The ground-state spin of Fe₈ as a sulfide-bridged singly bridged double cubane

All 8 sites are Fe²⁺ (s = 2). H = Σ J Sᵢ·Sⱼ over 13 bonds (model values, cm⁻¹):
J = 100 on 1–2, 1–3, 1–4, 2–3, 2–4, 3–4, 4–5, 5–6, 5–7, 5–8, 6–7, 6–8, 7–8
Without diagonalizing, which total spin from 0 to 16 has the least energy E(S)? M is the total Sᶻ.

Bounds are rounded outwards (lower ones down, upper ones up). Differences and the percentage come from the printed bounds.

Lieb–Mattis fails on the loop 1–2–3–1, with its 3 antiferromagnetic bonds. A best collinear state turns 2, 3, 5, 6 down and frustrates 1–4, 2–3, 5–6, 7–8, for an energy −5200 + 2×1600 = −2000 and |M| = 0.

S(A) sums the spins on the sites A, and a ⊗ b → c gives the sizes of two spins and of their sum. In a coupled state Sᵢ acts as gᵢS(A) (projection theorem), with g = 1 at first. Joining A to B adds the energy K times the product S(A)·S(B), where K = Σ J gᵢgⱼ over the bonds between them:
  Align S(3,5) to 4: g = 1/2.
  Align S(4,7) to 4: g = 1/2.
  S₁ with S₂, 2 ⊗ 2 → 0: product (0 − 6 − 6)/2 = −6, K = 100, energy −600.
  S₆ with S₈, 2 ⊗ 2 → 0: product (0 − 6 − 6)/2 = −6, K = 100, energy −600.
  S(3,5) with S(4,7), 4 ⊗ 4 → 0: product (0 − 20 − 20)/2 = −20, K = 3×100×(1/2)×(1/2) = 75, energy −1500.
So min E ≤ −2×600 − 1500 = −2700, with S = 0. A matrix-product state certifies E(0) ≤ −2722.1. Any sector with a lower bound above that is out.

Split H − 200M into solvable pieces, whose minima add up to a lower bound. M′ is a piece's own M:
  100 S₄·S₅ is least at 2 ⊗ 2 → 0: 100×(−6) = −600
  50 S(1,2,3,4)² − 200M′ is least at spin 1: 50×2 − 200×1 = −100; likewise S(5,6,7,8)²
The pieces' fields total 200 on every site. Subtract the squares' s(s+1) terms, 2400. The sum is −600 − 2×100 − 2400 = −3200, so at M = S, E(S) ≥ −3200 + 200S. That reaches −2722.1 at S ≈ 2.39, and excludes S ≥ 3.

A moment bound minimizes ⟨H⟩ requiring only ⟨O†O⟩ ≥ 0 for spin polynomials O of a given degree (at degree 3, scalars and vectors on connected sites), and that S² acts as S(S+1) in the moments used. Optimality adds two facts about a sector's lowest state: ⟨[H, Sᵢ·Sⱼ×Sₖ]⟩ = 0, and ⟨[O, [H, O]]⟩ ≥ 0 for O = Σ c Sᵢ·Sⱼ. Certified bounds on E(S) (costs are for S = 0), with a dash where one wasn't run:
S | multiplets | degree 1 (5 moments, <0.1 s) ≥ | degree 2 (37, <0.1 s) ≥ | + optimality (37, <0.1 s) ≥ | + degree 3 (111, 0.3 s) ≥ | trial ≤
0 | 1085 | −3000.1 | −2736.2 | −2736.1 | −2733.5 | −2722.1
1 | 3080 | −2950.1 | −2686.6 | −2685.7 | −2680.1 | −2674.7
2 | 4600 | −2850.1 | −2584.6 | – | – | –
The spins not listed are already excluded.

Degree 1 removes none; degree 2 removes S = 1 and 2. E(0) is enclosed to 11.4 cm⁻¹ (0.42% of 2722.1). So the ground state has S = 0, as the collinear state suggests. The lowest level of another spin lies between −2680.1 + 2722.1 = 42 and −2674.7 + 2733.5 = 58.8 cm⁻¹ higher.

Uncertified, symmetrized ⟨Sᵢ·Sⱼ⟩ at S = 0 in the last relaxation (trial state in brackets), for one bond of each symmetry class: −2.25 (−2.00) on 1–2, −1.54 (−1.79) on 1–4, −4.59 (−4.46) on 4–5.